Chiral 6-state clock chain, with J₁, J₂, D₁ and D₂

An infinite chain has angles φ that are multiples of 60°. The energy is the sum over i of w = J₁·2cos(φᵢ − φᵢ₋₁) + J₂·2cos(φᵢ − φᵢ₋₂) + D₁·2cos(φᵢ − φᵢ₋₁ − 60°) + D₂·2cos(φᵢ − φᵢ₋₂ − 60°). Bound the least energy per site, E₀, over all sequences, for (J₁, J₂, D₁, D₂) = (−2, 1, −2, 2), (4, −2, 5, 1) and (2, 1, 2, 2).

Only the turns φᵢ − φᵢ₋₁ matter. Write each as a digit, in units of 60°. A sequence is a walk v → v′ on 6 states, the last symbol, and w(x) is the cost of appending x. For any function u, u(v′) − u(v) telescopes, so E₀ ≥ min [w + u(v′) − u(v)] over all steps. Any cycle's mean cost is an upper bound, and the best u reaches the minimum mean cycle.

For (−2, 1, −2, 2), no step is cheaper than appending 1 to 3, so E₀ ≥ −2 − 1 − 4 − 4 = −11. Let fₖ(v) = min [w + fₖ₋₁(v′)], with f₀ = 0, be the least cost of k steps from v.

v | w(0) | w(1) | w(2) | w(3) | w(4) | w(5) | f₁ | f₂ | f₃ | f₄
0 | −2 | −1 | 1 | 2 | 1 | −1 | −2 | −10 | −15 | −23
1 | −1 | −5 | −4 | 1 | 5 | 4 | −5 | −14 | −19 | −28
2 | −5 | −10 | −5 | 5 | 10 | 5 | −10 | −15 | −24 | −29
3 | −10 | −11 | −1 | 10 | 11 | 1 | −11 | −16 | −25 | −30
4 | −11 | −7 | 4 | 11 | 7 | −4 | −11 | −13 | −21 | −26
5 | −7 | −2 | 5 | 7 | 2 | −5 | −7 | −12 | −17 | −22

Cutting the walk into free pieces of k steps gives E₀ ≥ min fₖ/k = −11, −8, −25/3, −15/2. Karp's algorithm finds the cycle (12), which gives E₀ ≤ −7, leaving gaps of 22%, 5.6%, 7.4%, 2.8%. Gaps are relative to the full range of the energy per site, from the minimum to the maximum mean cycle, 18. Take u = min [fₖ + 7k] over k = 0 to 4. Then no excess Δ = w + u(v′) − u(v) + 7 is negative:

v | u | Δ(0) | Δ(1) | Δ(2) | Δ(3) | Δ(4) | Δ(5)
0 | 0 | 5 | 6 | 5 | 5 | 4 | 6
1 | 0 | 6 | 2 | 0 | 4 | 8 | 11
2 | −3 | 5 | 0 | 2 | 11 | 16 | 15
3 | −4 | 1 | 0 | 7 | 17 | 18 | 12
4 | −4 | 0 | 4 | 12 | 18 | 14 | 7
5 | 0 | 0 | 5 | 9 | 10 | 5 | 2

Δ vanishes along 2 → 1 → 2, which repeats (12), so E₀ = (3D₁ − 4J₂ − 2D₂)/2 = −7. No other cycle ties. A cheapest fault, …(12) 2 (12)…, pays 2 on 2 → 2. Now vary D₁ alone. As E₀ is concave, certificates at the crossings and limits (not shown) prove the whole table.

a ground state | E₀ | range
(1) | 2D₁ − 1 | D₁ ≤ −6
(12) | (3D₁ − 8)/2 | −6 ≤ D₁ ≤ −6/5
(5) | −7 − D₁ | −6/5 ≤ D₁ ≤ 6
(45) | (−8 − 3D₁)/2 | 6 ≤ D₁ ≤ 14
(4) | 3 − 2D₁ | D₁ ≥ 14

For (4, −2, 5, 1), no step is cheaper than appending 4 to 1, so E₀ ≥ −4 − 2 − 10 − 1 = −17.

v | w(0) | w(1) | w(2) | w(3) | w(4) | w(5) | f₁ | f₂ | f₃ | f₄
0 | 10 | 14 | 4 | −10 | −14 | −4 | −14 | −27 | −43 | −59
1 | 13 | 17 | 4 | −13 | −17 | −4 | −17 | −30 | −46 | −62
2 | 16 | 17 | 1 | −16 | −17 | −1 | −17 | −32 | −48 | −64
3 | 16 | 14 | −2 | −16 | −14 | 2 | −16 | −32 | −48 | −64
4 | 13 | 11 | −2 | −13 | −11 | 2 | −13 | −29 | −45 | −61
5 | 10 | 11 | 1 | −10 | −11 | −1 | −11 | −26 | −42 | −58

So E₀ ≥ min fₖ/k = −17, −16, −16, −16. Karp's algorithm finds the cycle (3), which gives E₀ ≤ −16, leaving gaps of 3.0%, 0, 0, 0. Gaps are relative to the full range, 33. Take u = min [fₖ + 16k] over k = 0 to 4. Then no excess Δ = w + u(v′) − u(v) + 16 is negative:

v | u | Δ(0) | Δ(1) | Δ(2) | Δ(3) | Δ(4) | Δ(5)
0 | 0 | 26 | 29 | 19 | 6 | 2 | 12
1 | −1 | 30 | 33 | 20 | 4 | 0 | 13
2 | −1 | 33 | 33 | 17 | 1 | 0 | 16
3 | 0 | 32 | 29 | 13 | 0 | 2 | 18
4 | 0 | 29 | 26 | 13 | 3 | 5 | 18
5 | 0 | 26 | 26 | 16 | 6 | 5 | 15

Δ vanishes along 3 → 3, which repeats (3), so E₀ = 2J₂ + D₂ − 2J₁ − D₁ = −16. No other cycle ties. A cheapest fault, …(3) 43 (3)…, pays 2 on 3 → 4 and 3 on 4 → 3, or 5 in all. Now vary D₁ alone.

a ground state | E₀ | range
(1) | 7 + 2D₁ | D₁ ≤ −11
(2) | D₁ − 4 | −11 ≤ D₁ ≤ −5
(23) | −9 | −5 ≤ D₁ ≤ −2
(3) | −11 − D₁ | −2 ≤ D₁ ≤ 10
(4) | −1 − 2D₁ | D₁ ≥ 10

For (2, 1, 2, 2), no step is cheaper than appending 4 to 0, so E₀ ≥ −2 − 1 − 4 − 4 = −11.

v | w(0) | w(1) | w(2) | w(3) | w(4) | w(5) | f₁ | f₂ | f₃ | f₄
0 | 10 | 11 | 1 | −10 | −11 | −1 | −11 | −16 | −25 | −30
1 | 11 | 7 | −4 | −11 | −7 | 4 | −11 | −13 | −21 | −26
2 | 7 | 2 | −5 | −7 | −2 | 5 | −7 | −12 | −17 | −22
3 | 2 | 1 | −1 | −2 | −1 | 1 | −2 | −10 | −15 | −23
4 | 1 | 5 | 4 | −1 | −5 | −4 | −5 | −14 | −19 | −28
5 | 5 | 10 | 5 | −5 | −10 | −5 | −10 | −15 | −24 | −29

So E₀ ≥ min fₖ/k = −11, −8, −25/3, −15/2. Karp's algorithm finds the cycle (45), which gives E₀ ≤ −7, leaving gaps of 22%, 5.6%, 7.4%, 2.8%. Gaps are relative to the full range, 18. Take u = min [fₖ + 7k] over k = 0 to 4. Then no excess Δ = w + u(v′) − u(v) + 7 is negative:

v | u | Δ(0) | Δ(1) | Δ(2) | Δ(3) | Δ(4) | Δ(5)
0 | −4 | 17 | 18 | 12 | 1 | 0 | 7
1 | −4 | 18 | 14 | 7 | 0 | 4 | 12
2 | 0 | 10 | 5 | 2 | 0 | 5 | 9
3 | 0 | 5 | 4 | 6 | 5 | 6 | 5
4 | 0 | 4 | 8 | 11 | 6 | 2 | 0
5 | −3 | 11 | 16 | 15 | 5 | 0 | 2

Δ vanishes along 5 → 4 → 5, which repeats (45), so E₀ = (−4J₂ − 3D₁ − 2D₂)/2 = −7. No other cycle ties. A cheapest fault, …(45) 5 (45)…, pays 2 on 5 → 5. Now vary D₁ alone.

a ground state | E₀ | range
(1) | 3 + 2D₁ | D₁ ≤ −14
(12) | (3D₁ − 8)/2 | −14 ≤ D₁ ≤ −6
(2) | D₁ − 7 | −6 ≤ D₁ ≤ 6/5
(45) | (−8 − 3D₁)/2 | 6/5 ≤ D₁ ≤ 6
(4) | −1 − 2D₁ | D₁ ≥ 6